The one-dimensional soft-Coulomb model of H₂

Two electrons on a continuous line repel by w(r) = 1/√(r² + 2.25), in atomic units. Fixed nuclei of charges 1 and 1 at x = −1.25 and 1.25 attract each with v(x) = −1/√((x + 1.25)² + 2.25) − 1/√((x − 1.25)² + 2.25). E is the lowest singlet, and E′ the lowest triplet. Nuclear repulsion is not included.

Bounds, including those on v, orbital energies and Onsager's cost, are rounded outwards (lower ones down, upper ones up). Gaps and the percentage recovered come from the printed numbers.

Cutting the line at ±14 with Neumann conditions can only lower E, and v ≥ −0.144 outside. With one or two electrons out there, their repulsion dropped and the rest bounded as below, the energy is at least −0.906 − 0.144 = −1.050 or −2 × 0.144 = −0.288. So a lower bound for |x| < 14 holds on the whole line, up to −1.050.

At the nuclei, v(1.25) = −1/√8.5 − 2/3 = −1.010. Inside the cuts, orbitals 1 to 7 have energies of at least −0.906, −0.628, −0.398, −0.275, −0.200, −0.159, −0.118. Dropping w gives E ≥ −2 × 0.906 = −1.812.

Onsager: w is positive definite, so the two electrons with countercharges 0.8 and 0.8 at −1.25 and 1.25 have energy ≥ 0, self-terms included. In place of their repulsion, v becomes −0.2/√((x + 1.25)² + 2.25) − 0.2/√((x − 1.25)² + 2.25), at a cost of ½(2 + 0.8² + 0.8²)w(0) + 0.64w(2.5) ≤ 1.313. The new levels inside the cuts give E ≥ −2 × 0.150 − 1.313 = −1.613, recovering 44% of w's effect (about 0.455).

A preliminary trial state gives E ≤ −1.35. Bazley's inequality w ≥ P[P(w + c)⁻¹P]⁻¹P − c holds for any projection P and shift c > 0. If P keeps the orbital products with energy under the cutoff −1.35 + c, all others stay at or above −1.35, and a finite matrix gives the bound. For the orbitals (1,1) alone, ⟨w⟩ ≈ 0.490 would become 1/1.651 − 0.15 ≈ 0.456 at c = 0.15. The cutoff −1.2 keeps (1,1), (1,2), (1,3) and (2,2), where 1/(w + 0.15) ≈ [[1.651, 0, −0.263, −0.274], [0, 1.689, 0, 0], [−0.263, 0, 2.351, 0.380], [−0.274, 0, 0.380, 2.112]]. From unrounded entries and orbital energies, H becomes [[−1.334, 0, 0.059, 0.071], [0, −1.091, 0, 0], [0.059, 0, −1.010, −0.072], [0.071, 0, −0.072, −0.910]], which gives −1.360. The best trial state's main configurations in the first eight orbitals have these uncertified weights.
orbitals | energy | in that matrix's lowest state | in the best trial state (hard-wall orbitals)
(1,1) | −2 × 0.906 = −1.812 | 0.9265 | 0.9156
(1,3) | −0.906 − 0.398 = −1.304 | 0.0399 | 0.0448
(2,2) | −2 × 0.628 = −1.256 | 0.0336 | 0.0367
(1,5) | −0.906 − 0.200 = −1.106 | left out | 0.0012
(2,4) | −0.628 − 0.275 = −0.903 | left out | 0.0005
(1,7) | −0.906 − 0.118 = −1.024 | left out | 0.0004
(3,3) | −2 × 0.398 = −0.796 | left out | 0.0002
all others | – | under 0.0005 | 0.0006

Rayleigh–Ritz with walls at ±14 gives upper bounds, and gaps are relative to w's effect, 0.455.
c | cutoff | Neumann states | lower | upper | gap | time
0.15 | −1.2 | 4 | −1.3594 | −1.3554 | 0.88% | 90 ms
0.5 | −0.85 | 12 | −1.3580 | −1.3566 | 0.31% | 0.095 s
1 | −0.35 | 36 | −1.35761 | −1.35729 | 0.070% | 0.10 s
3 | 1.65 | 169 | −1.357514 | −1.357499 | 0.0033% | 0.15 s
At the fixed cutoff −0.35, c = 0.05 gives −1.35838, c = 0.5 gives −1.35779, c = 1 gives −1.35761 and c = 1.1 gives only the omitted states' −0.35 − 1.1 = −1.45. Altogether −1.357514 ≤ E ≤ −1.357499.

The same method encloses the other state.
state | bound without w (inside the cuts) | main orbitals and weight | lower | upper | minus E
lowest triplet | −1.534 | (1,2), 95% | −1.233319 | −1.233304 | [0.124180, 0.124210]

Moving the two nuclei gives:
distance | nuclear repulsion | that plus E | E′ − E
1.5 | w(1.5) = 0.4714 | [−1.00229, −1.00228] | [0.19739, 0.19741]
2 | w(2) = 0.4000 | [−1.01665, −1.01664] | [0.16116, 0.16118]
2.5 | w(2.5) = 0.3429972 | [−1.014517, −1.014501] | [0.124180, 0.124210]
3 | w(3) = 0.2981 | [−1.00331, −1.00330] | [0.09019, 0.09021]
4 | w(4) = 0.2341 | [−0.97622, −0.97620] | [0.03962, 0.03964]
So along this path the total has a local minimum between 1.5 and 2.5.